A moment bootstrap for the Hubbard model on a chain with triangles and five sites per cell at n = 1

Spin-½ electrons move on an infinite one-dimensional lattice with sites A, B, C, D and E in each cell. Each cell's bonds, with the far end's cell offset in brackets, are of four types:
  α: A–B
  β: A–E, A–E(1)
  γ: C–D
  δ: C–E, D–E
Coordination numbers are 3 for A, 1 for B, 2 for C and D, and 4 for E.

  H = −Σ_bonds t T_ij + Σ_sites U d_i,

with T_ij = Σ_σ (c†_iσ c_jσ + h.c.), n_i = n_i↑ + n_i↓ and d_i = n_i↑ n_i↓. Here t = 1 and U = 8. There is n = 1 electron per site, and e is the ground-state energy per site. Which families of operators raise the lower bound on e most?

Bounds on e are rounded outwards (lower ones down, upper ones up). Gaps and percentages come from the rounded bounds.

For any operators O_a, the matrix ⟨O_a† O_b⟩ is positive semidefinite. The expectation values (moments) of a ground state averaged over the symmetries of H obey this. So the least energy of all symmetric moments that do, and that have the given density, is a lower bound, which a sum of squares certifies. Sites are named by position, so B1 is site B of cell 1. The equations of motion
  [c↑(A0), H] = 8 n↓(A0) c↑(A0) − [c↑(B0) + c↑(E0) + c↑(E1)],
  [c↑(B0), H] = −c↑(A0) + 8 n↓(B0) c↑(B0),
  [c↑(C0), H] = 8 n↓(C0) c↑(C0) − [c↑(D0) + c↑(E0)]
suggest which O to try.

Positive density matrices on single bonds, kept throughout, give e ≥ −1.1241. At that optimum the amplitudes g = ⟨c†_i↑ c_j↑⟩ around site E have Σg² = 4 × 0.384² ≈ 0.590, above Pauli's limit ⟨n↑⟩(1 − ⟨n↑⟩) = 0.500 × 0.500 ≈ 0.250. Operators are taken from windows: those of radius 0 and 1, counted in bonds, around the sites A0 B0 C0 D0 E0 hold 5 and 7 sites. Taking as O every c_i and c†_i in the largest window gives −0.9274. That optimum has Σg² = 2 × 0.250² + 2 × 0.247² ≈ 0.247. The site is empty, spin up, spin down or doubly occupied with probabilities 0.033, 0.467, 0.467 and 0.033, for which Cauchy–Schwarz allows 0.467(√0.033 + √0.033)² ≈ 0.062, so no state has these moments. Adding b_iσ = (2n_i,−σ − 1)c_iσ gives −0.4781.

Upper bounds come from trial states. Uncorrelated sites, filled at random so as to minimize just the on-site terms, have energy 0. A Hartree–Fock state (local spins up to 0.48, hardly any net spin) gives e ≤ −0.2566. Matrix-product states of bond dimension 16 and 40 give e ≤ −0.3242 and −0.3288, the last with Sᶻ = 1/2 per cell. A gap is the distance from a lower bound to −0.3288, relative to the energy 0.3288 gained over the uncorrelated sites.

Each round now tries every remaining family and keeps the best. One-site operators fill the window of radius 1, and the others that of radius 0, which has 5 bonds. Here a pair i, j is a bond; a triple i, j, k is any three connected sites; l is two bonds from i; ñ_i = n_i − 1; S is the spin. Adjoints and all spin components are included. The 3-site ρ is the density matrix of the sites C0 D0 E0, A0 B0 E0, A0 C0 E0, A0 E0 E1 and A0 A1 E1. A ground state also has ⟨[H, O]⟩ = 0, which is tried for number-conserving O of low degree whose equation needs no new moments. Each entry is the rise of the rounded lower bound, in percent of the distance 0.1493 from −0.4781 to the upper bound, and 0 stands for anything under 0.05.
family | new moments at first | round 1 | round 2 | round 3 | round 4 | round 5 | round 6
{n_i, n_i², S_i, c†_i c_j} | 99 | 16.7 | 0.6 | 1.8 | 0 | 0 | 0
{c_i c_i, c_i c_j} | 35 | 3.8 | 0 | 0 | 0 | 0 | 0
ñ_i c_j | 70 | 5.4 | 3.2 | 3.1 | 0.8 | 0.7 | 0.7
S_i c_j | 79 | 55.3 | kept | kept | kept | kept | kept
c†_i c_j c_j | 71 | 7.8 | 2.7 | 2.7 | 0.6 | 0.6 | 0.7
S_i S_j | 13 | 1.9 | 0 | 3.1 | 0 | 0 | 0
S_i b_j | 79 | 43.7 | 14.9 | kept | kept | kept | kept
ñ_i b_j | 70 | 7.8 | 0.2 | 2.8 | 0.5 | 0.5 | 0.4
c†_i c_j c_k | 196 | 11.7 | 7.2 | 4.4 | 0.5 | 0.4 | 0.6
c†_i c_l | 13 | 0 | 0 | 0 | 0 | 0 | 0
ñ_i c_l | 49 | 0.1 | 0.2 | 0 | 0.1 | 0.1 | 0.1
S_i c_l | 53 | 2.9 | 2.5 | 1.7 | 1.5 | kept | kept
3-site ρ | 284 | 40.0 | 8.4 | 5.6 | kept | kept | kept
⟨[H, O]⟩ = 0 | 0 | 0.5 | 0.5 | 0.5 | 0.9 | 0.8 | kept
Once S_i b_j is in, the gain from S_i S_j grows from 0% to 3.1%. Once S_i b_j is in, the gain from ñ_i b_j grows from 0.2% to 2.8%. Most of what 3-site ρ offered in round 1 is also supplied by S_i c_j.

In the ladder each row adds to those above it. The last columns are some uncertified means at one optimum. Sums and limits use their unrounded values.
added | moments | largest matrix | seconds for this solve alone | lower bound | gap | d_i on C and D | T_ij on β | T_ij on δ | S_i·S_j on β | S_i·S_j on δ | Σg² | its Cauchy–Schwarz limit
bonds only | 46 | 4 | <0.1 | −1.1241 | 242% | 0.090 | 1.536 | 1.536 | −0.615 | −0.615 | 0.590 | 0.148
c_i | 54 | 7 | <0.1 | −0.9274 | 182% | 0.033 | 0.999 | 0.988 | −0.700 | −0.700 | 0.247 | 0.062
b_i | 76 | 14 | <0.1 | −0.4781 | 45% | 0.036 | 0.700 | 0.588 | −0.501 | −0.627 | 0.105 | 0.108
S_i c_j | 155 | 24 | <0.1 | −0.3956 | 20% | 0.033 | 0.701 | 0.433 | −0.305 | −0.190 | 0.085 | 0.104
S_i b_j | 254 | 34 | 0.1 | −0.3734 | 14% | 0.032 | 0.685 | 0.388 | −0.346 | −0.143 | 0.078 | 0.103
3-site ρ | 468 | 34 | 0.3 | −0.3650 | 11% | 0.031 | 0.707 | 0.347 | −0.370 | −0.076 | 0.078 | 0.103
S_i c_l | 527 | 40 | 0.4 | −0.3628 | 10% | 0.031 | 0.701 | 0.332 | −0.369 | −0.062 | 0.075 | 0.101
⟨[H, O]⟩ = 0 | 527 | 40 | 0.4 | −0.3616 | 10% | 0.030 | 0.679 | 0.314 | −0.377 | −0.065 | 0.070 | 0.096
ñ_i c_j | 598 | 50 | 0.4 | −0.3605 | 9.6% | 0.030 | 0.683 | 0.303 | −0.379 | −0.057 | 0.070 | 0.096
all the others at once | 1156 | 100 | 2 | −0.3549 | 7.9% | 0.030 | 0.644 | 0.303 | −0.333 | −0.059 | 0.063 | 0.092
A spin with four neighbours has Σ_j S_i·S_j ≥ −1.5. In the row 'b_i', site E holds a spin with probability 0.877, which allows −1.316, yet the sum is −2.257. The later rows respect this to 0.01 at that site.

From the bound −0.3605 after round 6, leaving out c_i costs 0.0538; b_i costs 0.0453; S_i c_j costs 0.0110; S_i b_j costs 0.0099; 3-site ρ costs 0.0040; S_i c_l costs 0.0019; ⟨[H, O]⟩ = 0 costs 0.0013; ñ_i c_j costs 0.0011.

The gap 0.0261 of the best bound splits among the terms of H by the difference of their uncertified means:
term | coefficient per site | mean in the bound | in the best trial state | part of the gap
d_i on A | 1.6 | 0.0576 | 0.0541 | −0.006
d_i on B | 1.6 | 0.0197 | 0.0208 | 0.002
d_i on C and D | 3.2 | 0.0295 | 0.0292 | −0.001
d_i on E | 1.6 | 0.0557 | 0.0535 | −0.004
T_ij on α bonds | −0.2 | 0.6290 | 0.6505 | −0.004
T_ij on β bonds | −0.4 | 0.6444 | 0.5499 | 0.038
T_ij on γ bonds | −0.2 | 0.7869 | 0.8958 | −0.022
T_ij on δ bonds | −0.4 | 0.3033 | 0.2461 | 0.023

Result: −0.3549 ≤ e ≤ −0.3288, a gap of 7.9%. The best mean-field energy found, −0.2566, is too high by 0.0722 to 0.0983.